Bottom of the lowest band, from local energies, in a base-centred orthorhombic lattice with space group Cmcm

A particle in the infinite continuum has H = −∇² + V, where

V = −0.8 C₁ − 0.6 C₂
C₁ = cos x cos y
C₂ = cos x sin y sin z

The coordinates are the phases bᵢ·r of the conventional cell's reciprocal basis, so ∇² = ∂x² + 0.75∂y² + 1.25∂z², with energies in units of ħ²b₁²/2m. Reciprocal vectors G = (h, j, l) have integer entries with h + j even, and |G|² = h² + 0.75j² + 1.25l². Bound the least energy E₀, which is measured from V's mean.

Bounds are rounded outwards (lower ones down, upper ones up). Percentages come from the printed numbers.

Term by term V ≥ −(0.8×1 + 0.6×1) = −1.4, and subdividing the cell proves V ≥ v = −1.01. To improve on E₀ ≥ −1.01, write H = (∇ + ∇S)†·(∇ + ∇S) + ε, with S real and periodic. Here ε = V + ∇²S − |∇S|² is the local energy of exp(−S). The first term is nonnegative and annihilates exp(−S), so min ε ≤ E₀ ≤ max ε (Barta).

Build S from C₁ and C₂. Each symmetrized wave C below has −∇²C = tC, so its coefficient in ∇Cᵢ·∇Cⱼ is that in CᵢCⱼ times (tᵢ + tⱼ − t)/2.

wave | t | size at most
C₁ | 1.75 | 1
C₂ | 3 | 1
C₃ = cos 2y | 3 | 1
C₄ = cos 2x | 4 | 1
C₅ = sin 2y sin z | 4.25 | 1
C₆ = cos 2z | 5 | 1
C₇ = cos 2x cos 2y | 7 | 1
C₈ = cos 2y cos 2z | 8 | 1
C₉ = cos 2x sin 2y sin z | 8.25 | 1
C₁₀ = cos 2x cos 2z | 9 | 1
C₁₁ = cos 2x cos 2y cos 2z | 12 | 1

C₁² = 1/4 + (1/4) C₃ + (1/4) C₄ + (1/4) C₇, so |∇C₁|² = 7/16 + (1/16) C₃ − (1/16) C₄ − (7/16) C₇
C₁C₂ = (1/4) C₅ + (1/4) C₉, so ∇C₁·∇C₂ = (1/16) C₅ − (7/16) C₉
C₂² = 1/8 − (1/8) C₃ + (1/8) C₄ − (1/8) C₆ − (1/8) C₇ + (1/8) C₈ − (1/8) C₁₀ + (1/8) C₁₁, so |∇C₂|² = 3/8 − (3/16) C₃ + (1/8) C₄ − (1/16) C₆ + (1/16) C₇ − (1/8) C₈ + (3/16) C₁₀ − (3/8) C₁₁

For S = s₁C₁ + s₂C₂, ε has mean −0.4375 s₁² − 0.375 s₂², and its terms include C₁ times −0.8 − 1.75 s₁ and C₂ times −0.6 − 3 s₂.

The coefficients −16/35 and −0.2 would make ∇²S cancel V. Tuned for a term-by-term estimate, S = −0.45 C₁ − 0.2 C₂ gives
ε = −0.10359375 − 0.0125 C₁ − 0.00515625 C₃ + 0.00765625 C₄ − 0.01125 C₅ + 0.0025 C₆ + 0.08609375 C₇ + 0.005 C₈ + 0.07875 C₉ − 0.0075 C₁₀ + 0.015 C₁₁.
The waves add up to at most 0.2315 in size, so E₀ ≥ −0.336.

Tuned for the true minimum, S = −0.38 C₁ − 0.19 C₂ gives
ε = −0.0767125 − 0.135 C₁ − 0.03 C₂ − 0.00225625 C₃ + 0.0045125 C₄ − 0.009025 C₅ + 0.00225625 C₆ + 0.06091875 C₇ + 0.0045125 C₈ + 0.063175 C₉ − 0.00676875 C₁₀ + 0.0135375 C₁₁.
Subdivision proves −0.206 ≤ ε ≤ 0.14 everywhere.

Since min ε is concave in S, it can be maximized numerically, and then proved by subdivision. The listed waves join S in order of their terms' sizes in the last ε above. The shortfall is measured from the upper end of −0.103970 ≤ E₀ ≤ −0.103969, which Ritz's method and a Schur complement give in 701 fully symmetric functions (the ground state is positive, so it has that symmetry).

waves in S | rounded coefficients of C₁, C₂ | E₀ ≥ | relative shortfall | time
C₁ and C₂ | −0.38, −0.19 | −0.206 | 98% | 53 ms
+ C₇, C₉ | −0.44, −0.20 | −0.133 | 28% | 0.1 s
+ C₅, C₁₀, C₁₁ | −0.44, −0.19 | −0.125 | 20% | 0.4 s
+ C₃, C₄, C₆, C₈ | −0.44, −0.20 | −0.115 | 11% | 1.4 s
+ 11 more from the previous row's ε | −0.45, −0.20 | −0.1055 | 1.5% | 0.7 s
+ 22 more from the previous row's ε | −0.45, −0.20 | −0.10408 | 0.11% | 1.4 s

Second-order perturbation theory gives −0.8²×(1/4)/1.75 − 0.6²×(1/8)/3 ≈ −0.10643, which is provably too low, by about 2.4% of |E₀|.

Scale V by λ, and compare the first row's bound and relative shortfall with those of the Schur complement on the 4 functions of least t, which lowers λV among the rest to a floor proved afresh for each λ. Barta's bounds use the unrounded coefficients.

λ | E₀ at most | floor of λV | rounded coefficients in S | Barta | Schur
0.25 | −0.00664172 | −0.251 | −0.11, −0.051 | −0.01524 (129%) | −0.00664232 (0.0090%)
1 | −0.103969 | −1.01 | −0.38, −0.19 | −0.206 (98%) | −0.10462 (0.63%)
4 | −1.31 | −4.01 | −0.97, −0.59 | −1.81 (38%) | −1.73 (32%)
16 | −9.62 | −16.1 | −2.1, −1.5 | −10.78 (12%) | −15.88 (65%)

Barta's bound is the higher only at λ = 16.